Sharing out the kinetic energy in H₇⁶⁺ as a piece of the diamond lattice

Nuclei 1–7, each of charge 1, are fixed at (0,0,0), (0,2,2), (1,1,1), (2,2,0), (2,4,2), (3,3,1) and (4,4,0), in units of 0.5/√3. An electron in ℝ³, at distances r₁, …, r₇ from them, has H = −½Δ − 1/r₁ − … − 1/r₇ in atomic units. How well do fragments of fewer than 7 nuclei bound its ground energy E from below?

Bounds are rounded outwards (lower ones down, upper ones up). Gaps, and the percentages of them closed, come from the printed bounds.

The point group Cs makes the sites within {1,7}, {2,5} and {3,6} equivalent. The distances are
site | to 1 | to 2 | to 3 | to 4 | to 5 | to 6 | to 7
1 | 0 | 0.816 | 0.5 | 0.816 | 1.41 | 1.26 | 1.63
2 | 0.816 | 0 | 0.5 | 0.816 | 0.816 | 0.957 | 1.41
3 | 0.5 | 0.5 | 0 | 0.5 | 0.957 | 0.816 | 1.26
4 | 0.816 | 0.816 | 0.5 | 0 | 0.816 | 0.5 | 0.816

If H is an average of Hamiltonians with charges on fewer sites, E is at least the average of their ground energies, since H's ground state is a trial state for each of these fragments. If each fragment's weight is shared among its images under Cs, it's enough to match the total charges 2 on {1,7}, 2 on {2,5}, 2 on {3,6} and 1 on {4}. Single atoms do best with charge 7 each and the weights 2/7, 2/7, 2/7 and 1/7, which gives E ≥ −24.5. For more sites, a search with linear programs picks weights, and charges in steps of 0.5. Beyond pairs it skips some sets of sites, favouring the most spread out. Pairs are certified in spheroidal coordinates, larger fragments by Birman–Schwinger.

With nearest-neighbour pairs:
−½Δ − 5/r₁ − 2/r₃ (sites 0.5 apart) ≥ −16.62, weight 2/5
−½Δ − 5/r₂ − 2/r₃ (sites 0.5 apart) ≥ −16.62, weight 2/5
−½Δ − 2/r₃ − 5/r₄ (sites 0.5 apart) ≥ −16.62, weight 1/5
The charges add up: (2/5)(5) = 2 on {1,7}; (2/5)(5) = 2 on {2,5}; (2/5)(2) + (2/5)(2) + (1/5)(2) = 2 on {3,6}; (1/5)(5) = 1 on {4}. So E ≥ −(2/5)(16.62) − (2/5)(16.62) − (1/5)(16.62) ≥ −16.62.

With all pairs:
−½Δ − 3.5/r₁ − 3.5/r₅ (sites 1.41 apart) ≥ −8.91, weight 1/7
−½Δ − 3.5/r₁ − 3.5/r₆ (sites 1.26 apart) ≥ −9.35, weight 3/7
−½Δ − 3.5/r₂ − 3.5/r₄ (sites 0.816 apart) ≥ −11.43, weight 2/7
−½Δ − 3.5/r₂ − 3.5/r₆ (sites 0.957 apart) ≥ −10.59, weight 1/7
The charges add up: (1/7)(3.5) + (3/7)(3.5) = 2 on {1,7}; (1/7)(3.5) + (2/7)(3.5) + (1/7)(3.5) = 2 on {2,5}; (3/7)(3.5) + (1/7)(3.5) = 2 on {3,6}; (2/7)(3.5) = 1 on {4}. So E ≥ −(1/7)(8.91) − (3/7)(9.35) − (2/7)(11.43) − (1/7)(10.59) ≥ −10.06.

With triples:
−½Δ − 2.5/r₁ − 2/r₂ − 3/r₆ (sites 0.816, 1.26, 0.957 apart) ≥ −9.32, weight 24/65
−½Δ − 2.5/r₁ − 2/r₄ − 2.5/r₅ (sites 0.816, 1.41, 0.816 apart) ≥ −8.51, weight 12/65
−½Δ − 2.5/r₁ − 2.5/r₄ − 2.5/r₅ ≥ −9.62, weight 16/65
−½Δ − 1/r₂ − 2/r₃ − 2.5/r₆ (sites 0.5, 0.957, 0.816 apart) ≥ −7.31, weight 12/65
−½Δ − 2/r₃ − 1/r₄ − 2/r₆ (sites 0.5, 0.816, 0.5 apart) ≥ −6.86, weight 1/65
The charges add up: (24/65)(2.5) + (12/65)(2.5) + (16/65)(2.5) = 2 on {1,7}; (24/65)(2) + (12/65)(2.5) + (16/65)(2.5) + (12/65)(1) = 2 on {2,5}; (24/65)(3) + (12/65)(4.5) + (1/65)(4) = 2 on {3,6}; (12/65)(2) + (16/65)(2.5) + (1/65)(1) = 1 on {4}. So E ≥ −(24/65)(9.32) − (12/65)(8.51) − (16/65)(9.62) − (12/65)(7.31) − (1/65)(6.86) ≥ −8.84.

With quadruples:
−½Δ − 1.5/r₁ − 2/r₂ − 1/r₄ − 2/r₆ (sites 0.816, 0.816, 1.26, 0.816, 0.957, 0.5 apart) ≥ −7.91, weight 1/4
−½Δ − 1.5/r₁ − 2/r₂ − 1.5/r₄ − 2/r₆ ≥ −8.91, weight 1/2
−½Δ − 2/r₁ − 2/r₂ − 2/r₆ − 1.5/r₇ (sites 0.816, 1.26, 1.63, 0.957, 1.41, 0.5 apart) ≥ −8.51, weight 1/4
The charges add up: (1/4)(1.5) + (1/2)(1.5) + (1/4)(3.5) = 2 on {1,7}; (1/4)(2) + (1/2)(2) + (1/4)(2) = 2 on {2,5}; (1/4)(2) + (1/2)(2) + (1/4)(2) = 2 on {3,6}; (1/4)(1) + (1/2)(1.5) = 1 on {4}. So E ≥ −(1/4)(7.91) − (1/2)(8.91) − (1/4)(8.51) ≥ −8.56.

All 7 nuclei together, with 9 Sturmian shells each, give −8.2796 ≤ E ≤ −8.2727 in 1.4 s. Gaps are measured from −8.2727.
fragments | site sets tried | lower | gap/(−E) | previous gap closed | added time
atoms | 4 | −24.5 | 196% | – | –
nearest-neighbour pairs | 3 | −16.62 | 101% | 49% | 0.4 s
all pairs | 12 | −10.06 | 22% | 79% | 0.5 s
triples | 13 | −8.84 | 6.9% | 68% | 14 s
quadruples | 10 | −8.56 | 3.5% | 49% | 29 s

By weight, the chosen pairs are 1.11 apart, against 0.877 over all 21 pairs. Searching again without one pair and its equivalents takes −10.06 to −10.39 for {2,4}, −10.29 for {1,6}, −10.17 for {1,5} and −10.12 for {2,6}. The pair bound lets each fragment choose its own state, with these uncertified moments:
state | ⟨−½Δ⟩ | ⟨1/r⟩ at 1,7 | ⟨1/r⟩ at 2,5 | ⟨1/r⟩ at 3,6 | ⟨1/r⟩ at 4
{1,5}, charges 3.5, 3.5 | 5.40 | 2.04 | 2.04 | – | –
{1,6}, charges 3.5, 3.5 | 5.35 | 2.10 | – | 2.10 | –
{2,4}, charges 3.5, 3.5 | 5.95 | – | 2.48 | – | 2.48
{2,6}, charges 3.5, 3.5 | 5.58 | – | 2.31 | 2.31 | –
all 7 | 2.8 | 1.20 | 1.51 | 1.84 | 1.98
On average they pay 5.56 of kinetic energy for 15.6 of attraction, where the real state pays 2.8 for 11.1.